Building Bazley's bound for ¹Σ⁺, ³Σ⁺ and ³Π in OC¹²⁺ at R = 0.5 bohr

Two electrons move in the continuum around fixed nuclei: O and C are a distance R apart, where R = 0.5. In atomic units Ĥ = h₁ + h₂ + 1/r₁₂, with h = −∇²/2 − 8/r_O − 6/r_C. Energies omit the nuclear repulsion, 48/0.5 = 96. The point group is C∞v, of whose rotations about the z axis only multiples of 45° are used to sort the states. In each of the sectors ¹Σ⁺ (totally symmetric), ³Σ⁺ and ³Π (transforming like x), the levels are E₀ ≤ E₁ ≤ …, with each multiplet counted once. Which configurations carry the lower bound on E₀?

Bounds are rounded outwards (lower ones down, upper ones up). Gaps and percentages come from the printed numbers.

The states of h below −8.5 are counted by the eigenvalues above 1 of its Birman–Schwinger kernel. Expanding that in 1300 Sturmians, with a bound on the rest, shows that eigenvalue number 14 is at most 0.955, so there are only 13: 5×σ + 3×π + δ. Gaussian orbitals |i⟩ approximate those, and 3×σ + 2×π more, marked °, allow for correlation. Bounds on their residuals prove h ≥ Σ eᵢ|i⟩⟨i| − 8.5(1 − P), where P projects on all 20. These are the main ones used below, with their radius about the centre of charge, their mean inverse distance from each kind of centre (which shows where they sit) and their e:

orbital | √⟨r²⟩ | ⟨1/r_O⟩ | ⟨1/r_C⟩ | e
1σ | 0.287 | 7.55 | 2.38 | −44.639
2σ | 0.374 | 2.82 | 6.02 | −32.195
1π | 0.535 | 2.30 | 2.00 | −18.172
3σ | 0.741 | 2.16 | 1.42 | −15.231
4σ | 0.63 | 2.21 | 2.29 | −13.277
5σ | 0.91 | 1.40 | 1.82 | −11.985
2π | 0.78 | 1.60 | 1.65 | −11.273
3π | 1.2 | 1.18 | 1.08 | −8.932
6σ° | 0.68 | 3.84 | 2.19 | −6.633
7σ° | 0.57 | 4.63 | 4.28 | −4.877
8σ° | 0.68 | 3.74 | 4.17 | −2.917
5π° | 0.79 | 2.99 | 2.04 | −1.541

Without repulsion a configuration has its bare energy, the sum of its e. A state with an electron outside P is only known to lie above −44.639 − 8.5 = −53.139, a ceiling on every bound from these orbitals. Bazley's projection restores part of the repulsion: by Cauchy–Schwarz, 1/r₁₂ is at least the operator that is (Q r₁₂ Q)⁻¹ on a set Q of configurations and 0 elsewhere, so that replacement lowers every level. A bound is set either by an eigenvalue of the matrix inside Q or by something left outside. Q starts from the lowest configuration. Each later step adds the lowest one outside if that holds the bound down, and otherwise the one that gains most at that step. The first few give a certificate: with their bare energies D on a diagonal and a rounded matrix M ≥ Q r₁₂ Q, completing squares in D + M⁻¹ − x leaves as many negative ones as there are eigenvalues below x. That is done with the exact M⁻¹ and shown rounded, without terms under 0.0005, and rounding M and x can leave it a little below the table's row for the same configurations. The conclusions use each table's last row, and not these short certificates.

¹Σ⁺ has 8·9/2 (σ⊗σ) + 5·6/2 (π⊗π) + 1·2/2 (δ⊗δ) = 52 configurations. From above, 256 correlated Gaussians give −84.8156, which leaves 4.4624 to recover from bare (1σ)².

added to Q | its bare energy | bound set by | E₀ ≥ | recovered
(1σ)² | −44.639 − 44.639 = −89.278 | Q's matrix | −85.914 | 75.4%
1σ 2σ | −44.639 − 32.195 = −76.834 | Q's matrix | −85.776 | 78.5%
1σ 3σ | −44.639 − 15.231 = −59.870 | Q's matrix | −85.700 | 80.2%
1σ 6σ° | −44.639 − 6.633 = −51.272 | Q's matrix | −85.610 | 82.2%
1σ 8σ° | −44.639 − 2.917 = −47.556 | Q's matrix | −85.563 | 83.3%
1σ 5σ | −44.639 − 11.985 = −56.624 | Q's matrix | −85.528 | 84.0%
1σ 7σ° | −44.639 − 4.877 = −49.516 | Q's matrix | −85.487 | 85.0%
all 52 |  | Q's matrix | −85.238 | 90.5%

For the first three, with x = −85.713:

rows of M | rows of M⁻¹, to four decimals | diagonal of D + M⁻¹ − x
0.298  −0.081  −0.071 | 3.6040  0.6102  0.3460 | 0.0390
−0.081  0.458  0.036 | 0.6102  2.2959  −0.0582 | 11.1749
−0.071  0.036  0.676 | 0.3460  −0.0582  1.5187 | 27.3617

The quadratic form is about 27.362(v₃ + 0.013v₁ − 0.002v₂)² + 11.175(v₂ + 0.055v₁)² + 0.0012v₁². Outside Q nothing is below (2σ)² at −64.390, so E₀ ≥ −85.713, against the table's −85.700.

³Σ⁺ has 8·7/2 (σ⊗σ) + 5·4/2 (π⊗π) = 38 configurations. From above, 256 correlated Gaussians give −74.7962, which leaves 2.0378 to recover from bare 1σ 2σ.

added to Q | its bare energy | bound set by | E₀ ≥ | recovered
1σ 2σ | −44.639 − 32.195 = −76.834 | Q's matrix | −75.007 | 89.7%
2σ 3σ | −32.195 − 15.231 = −47.426 | Q's matrix | −74.988 | 90.6%
2σ 6σ° | −32.195 − 6.633 = −38.828 | Q's matrix | −74.961 | 91.9%
2σ 4σ | −32.195 − 13.277 = −45.472 | Q's matrix | −74.941 | 92.9%
1σ 5σ | −44.639 − 11.985 = −56.624 | Q's matrix | −74.925 | 93.7%
1σ 8σ° | −44.639 − 2.917 = −47.556 | Q's matrix | −74.901 | 94.9%
2σ 7σ° | −32.195 − 4.877 = −37.072 | Q's matrix | −74.885 | 95.6%
all 38 |  | Q's matrix | −74.834 | 98.1%

For the first three, with x = −74.964:

rows of M | rows of M⁻¹, to four decimals | diagonal of D + M⁻¹ − x
0.548  −0.070  −0.060 | 1.8735  0.2025  0.2081 | 0.0035
−0.070  0.847  −0.194 | 0.2025  1.2792  0.3571 | 28.8172
−0.060  −0.194  0.729 | 0.2081  0.3571  1.4839 | 37.6199

The quadratic form is about 37.620(v₃ + 0.006v₁ + 0.009v₂)² + 28.814(v₂ + 0.007v₁)² + 0.0009v₁². Outside Q nothing is below 1σ 3σ at −59.870, so E₀ ≥ −74.964, against the table's −74.961.

³Π has 8·5 (σ⊗π) + 5·1 (π⊗δ) = 45 configurations. From above, 256 correlated Gaussians give −60.8064, which leaves 2.0046 to recover from bare 1σ 1π.

added to Q | its bare energy | bound set by | E₀ ≥ | recovered
1σ 1π | −44.639 − 18.172 = −62.811 | Q's matrix | −61.076 | 86.6%
1σ 3π | −44.639 − 8.932 = −53.571 | Q's matrix | −61.030 | 88.8%
1σ 5π° | −44.639 − 1.541 = −46.180 | Q's matrix | −60.975 | 91.6%
1π 3σ | −18.172 − 15.231 = −33.403 | Q's matrix | −60.958 | 92.4%
1σ 2π | −44.639 − 11.273 = −55.912 | Q's matrix | −60.943 | 93.2%
1π 6σ° | −18.172 − 6.633 = −24.805 | Q's matrix | −60.932 | 93.7%
2σ 2π | −32.195 − 11.273 = −43.468 | Q's matrix | −60.923 | 94.2%
all 45 |  | Q's matrix | −60.860 | 97.3%

For the first three, with x = −60.978:

rows of M | rows of M⁻¹, to four decimals | diagonal of D + M⁻¹ − x
0.577  −0.137  −0.076 | 1.8514  0.3114  0.3370 | 0.0184
−0.137  1.122  −0.284 | 0.3114  1.0490  0.4729 | 8.4560
−0.076  −0.284  0.680 | 0.3370  0.4729  1.7058 | 16.5038

The quadratic form is about 16.504(v₃ + 0.020v₁ + 0.029v₂)² + 8.442(v₂ + 0.036v₁)² + 0.0008v₁². Outside Q nothing is below 1σ 2π at −55.912, so E₀ ≥ −60.978, against the table's −60.975.

Taking out of the full Q every configuration with an orbital of one symmetry lowers the bounds by:

orbitals | ¹Σ⁺ | ³Σ⁺ | ³Π
σ | 4.040 (to bare (1σ)²) | 2.000 (to bare 1σ 2σ) | 1.951 (to bare 1σ 1π)
π | 0.095 | 0.011 | 1.951 (to bare 1σ 1π)
δ | under 0.001 | unused | 0.007

The full bounds took 6.2 s. In the vector that attains each (uncertified), the slack comes from the projected repulsion and from replacing h by e. Those two parts reach from the unrounded bound up to that vector's own true energy, and so need not add up to the gap to the Gaussians' upper bound. That gap is also given relative to the ionization energy (the ion's ground energy, from a separate trial function, less this level's upper bound: −44.637 + 84.815 = 40.178 for ¹Σ⁺, −44.637 + 74.796 = 30.159 for ³Σ⁺, −44.637 + 60.806 = 16.169 for ³Π).

sector | leading weights | true − projected repulsion | ⟨h₁ + h₂⟩ − bare | gap
¹Σ⁺ | (1σ)² 0.993, 1σ 2σ 0.0050, 1σ 3σ 0.00052 | 4.3602 − 3.9252 = 0.4350 | 0.0126 | 0.4224 (1.1%)
³Σ⁺ | 1σ 2σ 0.999, 1σ 5σ 0.00010, 1σ 4σ 0.00010 | 2.0138 − 1.9865 = 0.0273 | 0.0124 | 0.0378 (0.13%)
³Π | 1σ 1π 0.996, 1σ 3π 0.0015, 1σ 2π 0.00097 | 1.9655 − 1.9142 = 0.0513 | 0.0090 | 0.0536 (0.33%)